A two-dimensional donor in a disc with a magnetic field: local-energy bounds

In effective atomic units, H = ½(−i∇ + A)² − 2/r acts in the 2D continuum region r < 6, with ψ = 0 at r = 6. The vector potential A_φ = 0.025r describes a uniform field B = 0.05. States go as e^(imφ). Bound E, the lowest level with m = −3, from both sides. Levels are counted within that sector.

Bounds, including intermediate ones, are rounded outwards (lower ones down, upper ones up). Gaps and shortfalls come from the printed numbers.

Here ½(m/r + A_φ)² = 4.5/r² − 0.075 + 0.0003125r². The terms −0.075 + 0.0003125r² are at least −0.075. Removing the wall at r = 6 lowers every level, to the Coulomb level n = 3 + 1/2 = 7/2, so E ≥ −2²/(2·3.5²) − 0.075 ≥ −0.2383. A share 0.54 of the kinetic energy holds −2/r above its level n = 7/2, −(8/49)/0.54. The other 0.46 sees the empty cavity, whose lowest level exceeds 0.5653, so E ≥ 0.46·0.5653 − (8/49)/0.54 − 0.075 ≥ −0.1174. The tangent 2/r ≤ (95/32)/r² + 32/95 turns the empty cavity's Bessel order 3 into 7/4. That function's first positive zero exceeds 4.816, so E ≥ 4.816²/72 − 32/95 − 0.075 ≥ −0.08971.

Put r = 6x and write the radial function as r³ f(x). On 0 < x < 1,
  Hf = [−100x f″ − 700f′ − (2400 + 540x − 81x³)f]/(7200x).
The boundary condition is f(1) = 0. If f > 0 inside, E lies between the extremes of the local energy e = Hf/f (Barta). For e to stay finite, f needs f′(0) = −(24/7)f(0) (the cusp) and f″(1) = −7f′(1).

For f = a₀ + a₁x + a₂x² + a₃x³ that means 24a₀ + 7a₁ = 0, a₀ + a₁ + a₂ + a₃ = 0 and 7a₁ + 16a₂ + 27a₃ = 0, so f = 77 − 264x + 291x² − 104x³ = (1 − x)(77 − 187x + 104x²). It has a zero between 0 and 3/4, since f(3/4) = −19/16, and gives no bound.

Degree 4 allows:
  f = (1 − x)(49 − 119x + 104x² − 32x³) = 49 − 168x + 223x² − 136x³ + 32x⁴,
  f′ = −168 + 446x − 408x² + 128x³,
  f″ = 446 − 816x + 384x²,
  7200x·Hf = 19940x − 77280x² + 81949x³ − 16968x⁴ + 783x⁵ − 11016x⁶ + 2592x⁷,
  e = (19940 − 57340x + 24609x² + 7641x³ + 8424x⁴ − 2592x⁵)/(352800 − 856800x + 748800x² − 230400x³).
Expand both polynomials in x^j(1 − x)^(5 − j):
j | numerator | denominator | ratio
0 | 19940 | 352800 | 0.057
1 | 42360 | 907200 | 0.047
2 | −5351 | 849600 | −0.006
3 | −63172 | 403200 | −0.157
4 | −32127 | 122400 | −0.262
5 | 682 | 14400 | 0.047
The denominators are positive, so f has no other zero and e is a weighted mean of the ratios. Rows 4 and 0, rounded outwards, prove −0.263 ≤ E ≤ 0.057. Subdivision sharpens that to −0.131 ≤ E ≤ 0.057, with e least near x = 0.83.

Degree 8 does better:
  f = (1 − x)(497 − 1207x + 1302x² − 833x³ + 362x⁴ − 118x⁵ + 29x⁶ − 4x⁷) = 497 − 1704x + 2509x² − 2135x³ + 1195x⁴ − 480x⁵ + 147x⁶ − 33x⁷ + 4x⁸,
  f′ = −1704 + 5018x − 6405x² + 4780x³ − 2400x⁴ + 882x⁵ − 231x⁶ + 32x⁷,
  f″ = 5018 − 12810x + 14340x² − 9600x³ + 4410x⁴ − 1386x⁵ + 224x⁶,
  7200x·Hf = −193180x + 663060x² − 970603x³ + 786876x⁴ − 348471x⁵ + 33765x⁶ + 51815x⁷ − 30660x⁸ + 9747x⁹ − 2673x¹⁰ + 324x¹¹,
  e = (−193180 + 469880x − 500723x² + 286153x³ − 62318x⁴ − 28553x⁵ + 23262x⁶ − 7398x⁷ + 2349x⁸ − 324x⁹)/(3578400 − 8690400x + 9374400x² − 5997600x³ + 2606400x⁴ − 849600x⁵ + 208800x⁶ − 28800x⁷).
Expand both polynomials in x^j(1 − x)^(9 − j):
j | numerator | denominator | ratio
0 | −193180 | 3578400 | −0.053985
1 | −1268740 | 23515200 | −0.053954
2 | −3696163 | 68673600 | −0.053822
3 | −6289388 | 116877600 | −0.053812
4 | −6887983 | 127699200 | −0.053939
5 | −5022233 | 92872800 | −0.054076
6 | −2430215 | 44949600 | −0.054065
7 | −752838 | 13953600 | −0.053953
8 | −136186 | 2520000 | −0.054042
9 | −10852 | 201600 | −0.053829
Rows 5 and 3, rounded outwards, prove −0.054077 ≤ E ≤ −0.053811. Subdivision sharpens that to −0.054010 ≤ E ≤ −0.053829, with e least near x = 0.74.

The next level in the sector is Δ ≈ 0.639 higher. Polynomials fitted to flatten e about a numerical solution's energy, checked exactly, give:
degree | lower | upper | gap/Δ | seconds
5 | −0.067 | −0.039 | 0.044 | 0.008
7 | −0.05406 | −0.05387 | 3.0e-4 | 0.01
9 | −0.0539671 | −0.0539655 | 2.5e-6 | 0.01
11 | −0.0539663243 | −0.0539663178 | 1.0e-8 | 0.02

At E ≈ −0.053966 the eigenfunction's series begins 1 − 3.43x + 5.05x² − 4.29x³ + 2.41x⁴ − 0.982x⁵, and f/497 begins 1 − 3.43x + 5.05x² − 4.30x³ + 2.40x⁴ − 0.966x⁵. The printed f of degree 8 has ⟨r⟩ ≈ 3.670, against 3.670 for the eigenfunction (both uncertified). Its bounds are 2.8e-4 Δ apart, while its mean energy is only 3.2e-9 Δ above E (from unrounded values). The comparison bounds fall short of the best upper bound by 0.29 Δ (free atom), 0.099 Δ (shared kinetic energy) and 0.056 Δ (inverse-square tangent).

The sector's lowest level of H + g/r is concave in g, with slope ⟨1/r⟩. Local-energy bounds put it above −0.02490 at g = 0.1, above −0.08326 at g = −0.1 and below −0.05396 at g = 0. The two chords give 0.2906 ≤ ⟨1/r⟩ ≤ 0.2930.